²⁸Al in the p1/2–s1/2–d5/2 shell model with a Gaussian force, spin 2

²⁸Al is modelled as seven protons and nine neutrons outside an inert ¹²C core, in the finite basis of the orbits 0p1/2, 1s1/2 and 0d5/2 at ε = 0, 3.1 and 3.9 MeV. They interact only through the force v exp(−r₁₂²/(0.8 b)²), for oscillator orbitals of length b, with v = −40, −40, 8 and 8 MeV in triplet-even, singlet-even, triplet-odd and singlet-odd states. Bound E, the lowest of the 43 levels with spin I = 2 and either parity.

Bounds are rounded outwards (lower ones down, upper ones up). Gaps come from the printed numbers, and each set of other percentages is rounded to sum to 100%, counting any unlisted rest.

Diagonal elements of the interaction V, in MeV:
p1/2–p1/2, J = 0, 1: −1.37, −1.99
p1/2–s1/2, J = 0, 1: −2.27, −1.42 (T = 0) and 0.28, −0.57 (T = 1)
p1/2–d5/2, J = 2, 3: −2.13, −1.66 (T = 0) and 0.18, −1.14 (T = 1)
s1/2–s1/2, J = 0, 1: −2.06, −2.06
s1/2–d5/2, J = 2, 3: −0.59, −1.74 (T = 0) and −0.97, 0.17 (T = 1)
d5/2–d5/2, J = 0…5: −2.22, −1.17, −0.57, −0.91, −0.28, −1.87
Between J = 0 pairs in p1/2, s1/2, d5/2, V ≈ [−1.37, −0.44, −1.66; −0.44, −2.06, −0.76; −1.66, −0.76, −2.22].

Average over all determinants of protons (p1/2)² (s1/2)² (d5/2)³, neutrons (p1/2)² (s1/2)² (d5/2)⁵. Pair counts times means of the unrounded V, isospin 0 then 1, are 3·(−1.9905) + 3·(−1.3732) for p1/2–p1/2, 4·(−1.6306) + 12·(−0.3575) for p1/2–s1/2, 8·(−1.8581) + 24·(−0.5888) for p1/2–d5/2, 3·(−2.0580) + 3·(−2.0580) for s1/2–s1/2, 8·(−1.2587) + 24·(−0.3047) for s1/2–d5/2 and 8.75·(−1.4482) + 19.25·(−0.5039) for d5/2–d5/2. With Σε = 43.6, this centroid, taken without regard to spin, is −58.40.

H is the sum over 120 pairs of V + (ε₁ + ε₂)/15, whose lowest eigenvalues, with their (J, T), are at least −3.580 (0⁺, 1), −2.611 (1⁺, 0), −2.061 (0⁻, 0) and −1.873 (2⁻, 0). So E ≥ 120·(−3.580) ≥ −429.60.

Minimizing ⟨H⟩ over two-body density matrices that obey necessary conditions gives a lower bound. Coupled to good angular momentum, the matrix has 30 entries, with ⟨I²⟩ = 6 (which fixes the spin only on average) and ⟨T²⟩ ≥ 2. D, Q and G require ⟨O†O⟩ ≥ 0 for O = aa, a†a† and a†a, and T1 and T2 require ⟨O†O + OO†⟩ ≥ 0 for a†a†a† and a†a†a, in blocks labelled by the rank, parity and isospin of O. Where a row's optimum clearly violates a block not yet imposed, one is named. The last row gives up isospin averaging, to fix exactly Z = 7 valence protons.
conditions | blocks, largest size | E ≥ | gap | violated eigenvalue | time
D | 16, 3 | −338.86 | 11347% | G(1⁺, 0): −18 | 30 ms
DQ | 32, 3 | −69.11 | 337% | G(1⁺, 0): −0.42 | 40 ms
DG | 36, 3 | −67.86 | 286% | Q(3⁺, 0): −0.28 | 40 ms
DQG | 52, 3 | −63.76 | 119% | T2(5/2⁺, 1/2): −0.054 | 50 ms
+T1 | 75, 8 | −63.76 | 119% | T2(5/2⁺, 1/2): −0.054 | 90 ms
+T2 | 102, 24 | −63.00 | 88% | – | 0.2 s
+sharp Z | 110, 48 | −62.09 | 51% | – | 1 s
From above, diagonalization in the better parity sector (73 states, 50 ms) gives −60.85. So −62.09 ≤ E ≤ −60.85 MeV, with the lower bound from the +sharp Z row, whose own certificate isn't printed. Gaps to that upper bound are shares of 2.45 MeV, the trial state's gain below the centroid.

In the trial state, the DQG certificate's squares make up its gap of 2.91 MeV (G 78%, Q 22%). Of its 20 G blocks, these matter most. Listed, from unrounded values, are the lowest eigenvalue at the DQ optimum, the MeV lost if the block is dropped, its squares' value in the trial state, and the main transitions in its leading square.
block | eigenvalue | loss | value | transitions
(1⁺, 0) | −0.42 | 1.0 | 0.13 | 65% p1/2→p1/2, 35% s1/2→s1/2
(3⁺, 0) | −0.28 | 0.54 | 1.00 | 49% d5/2→d5/2, 35% d5/2→s1/2, 16% s1/2→d5/2
(5⁺, 0) | −0.17 | 0.44 | 0.94 | 100% d5/2→d5/2
(3⁻, 0) | −0.11 | 0.081 | 0.13 | 95% d5/2→p1/2, 5% p1/2→d5/2
(1⁻, 0) | −0.17 | 0.059 | 0.04 | 91% s1/2→p1/2, 9% p1/2→s1/2
(2⁻, 0) | −0.11 | 0.0068 | 0.02 | 97% d5/2→p1/2

The orbits' occupations (uncertified), and the number of pairs in the fullest J = 0 isotriplet:
optimum | p1/2 | s1/2 | d5/2 | pairs
DQ | 3.83 | 3.17 | 9.00 | 5.69
DQG | 3.94 | 3.43 | 8.63 | 3.51
+T1 | 3.94 | 3.43 | 8.63 | 3.51
+T2 | 3.96 | 3.61 | 8.43 | 3.22
diagonalization | 3.98 | 3.73 | 8.29 | 2.99

The lowest level of each of these spins, with the same H, has these two lower bounds and upper bound:
I | DQG | +T2, proton number fixed exactly | E ≤
0 | −63.93 | −61.37 | −59.02
1 | −63.88 | −61.95 | −59.86
2 | −63.76 | −62.09 | −60.85
3 | −63.58 | −61.94 | −60.09
4 | −63.27 | −61.50 | −60.72
5 | −62.58 | −60.81 | −60.18
6 | −61.61 | −59.86 | −58.50
These figures can't order I = 0, 1, 3 or 4 against I = 2. Above the I = 2 level, I = 5 lies at 0.04 to 1.91 and I = 6 lies at 0.99 to 3.59 MeV.